Charge transfer with three strictly correlated electrons on 6 sites of a triangular lattice

A finite lattice model has three electrons, at most one per site. Along two unit vectors at 60°, the sites are A (1,0), B (0,1), C (1,1), D (0,2), E (1,2), F (2,2):

   A
  B C
   D E F

The softened Coulomb pair energy 120/√(r² + 1) is rounded to w = 85, 60, 54, 42 at squared distances r² = 1, 3, 4, 7. For 0 ≤ x ≤ 0.6 the mean occupations are ρ = A 0.2 + x, B 0.6, C 0.5, D 1 − x, E 0.6 − x, F 0.1 + x. A plan is a mixture of configurations (lists of occupied sites) with these means, and V(x) is the least mean repulsion of any plan.

The pair energies are
   B  C  D  E  F
A 85 85 60 54 42
B    85 85 60 42
C       85 85 60
D          85 54
E             85

Lower bounds. For a potential u on the sites, let c be the least of repulsion minus summed u over the 20 configurations. Averaging over a plan gives V(x) ≥ c + Σ u_i ρ_i(x), a line of slope u_A + u_F − u_D − u_E. Each u below is optimal at the stated x, and a configuration that attains c is in brackets.
1. At x = 0, u = (25, 56, 81, 81, 56, 0) has c = 199 − 162 = 37 (ADE) and Σuρ = 193.7 − 112x, so V ≥ 230.7 − 112x.
2. At x = 0.6, u = (56, 74, 74, 61, 30, 0) has c = 230 − 191 = 39 (ABD) and Σuρ = 171.6 − 35x, so V ≥ 210.6 − 35x.
3. Lines 1 and 2 cross at x ≈ 0.26, where u = (43, 68, 74, 68, 43, 0) has c = 199 − 154 = 45 (ABE) and Σuρ = 180.2 − 68x, so V ≥ 225.2 − 68x.
4. Lines 1 and 3 cross at x ≈ 0.13, where u = (25, 56, 74, 74, 49, 0) has c = 199 − 148 = 51 (ADE) and Σuρ = 179 − 98x, so V ≥ 230 − 98x.
5. Lines 2 and 3 cross at x ≈ 0.44, where u = (49, 74, 74, 68, 37, 0) has c = 230 − 191 = 39 (ABD) and Σuρ = 181.4 − 56x, so V ≥ 220.4 − 56x.
6. Lines 3 and 4 cross at x = 0.16, where u = (31, 56, 74, 68, 43, 0) has c = 230 − 173 = 57 (ACD) and Σuρ = 170.6 − 80x, so V ≥ 227.6 − 80x.

Upper bounds. At both ends, and wherever the highest line changes, a plan attains it:
x = 0: 0.3 BCD + 0.3 BDE + 0.2 ADE + 0.1 CDE + 0.1 CDF costs 0.3·255 + 0.3·230 + 0.2·199 + 0.1·255 + 0.1·199 = 230.7.
Lines 1 and 4, x = 0.7/14 = 0.05: 0.3 BCD + 0.25 ADE + 0.25 BDE + 0.15 CDF + 0.05 BCE costs 0.3·255 + 0.25·199 + 0.25·230 + 0.15·199 + 0.05·230 = 225.1.
Lines 4 and 6, x = 2.4/18 = 2/15: 1/3 ADE + 0.3 BCD + 1/6 BDF + 2/15 BCE + 1/15 CDF costs (1/3)·199 + 0.3·255 + (1/6)·181 + (2/15)·230 + (1/15)·199 = 3254/15.
Lines 6 and 3, x = 2.4/12 = 0.2: 0.3 BDF + 0.2 ACD + 0.2 ADE + 0.2 BCE + 0.1 BCD costs 0.3·181 + 0.2·230 + 0.2·199 + 0.2·230 + 0.1·255 = 211.6.
Lines 3 and 5, x = 4.8/12 = 0.4: 0.3 ACD + 0.2 ABE + 0.2 BCF + 0.2 BDF + 0.1 ADF costs 0.3·230 + 0.2·199 + 0.2·187 + 0.2·181 + 0.1·156 = 198.
Lines 5 and 2, x = 9.8/21 = 7/15: 1/3 BCF + 7/30 ADF + 1/6 ACD + 2/15 ABD + 2/15 ABE costs (1/3)·187 + (7/30)·156 + (1/6)·230 + (2/15)·230 + (2/15)·199 = 2914/15.
x = 0.6: 0.4 ABF + 0.3 ACD + 0.2 BCF + 0.1 ADF costs 0.4·169 + 0.3·230 + 0.2·187 + 0.1·156 = 189.6.
Mixing neighbouring plans attains it in between, so V is exact throughout. Its greatest sag below its end-to-end chord is 5.4, and relative to that the largest gap was 111% with 2 lines, 19% with 3, 9.4% with 4 and 8.9% with 5.

At a kink two potentials are optimal, so their difference stops a combination of counts n from fluctuating:
x | slope | in every optimal plan
0.05 | −112 → −98 | n(ABF) = 1
2/15 | −98 → −80 | n(A) − n(DE) = −1
0.2 | −80 → −68 | n(AB) = 1
0.4 | −68 → −56 | n(AB) − n(E) = 1
7/15 | −56 → −35 | n(A) − n(DE) = 0
For any bias b between −56 and −35, V(x) − bx is least at x = 7/15.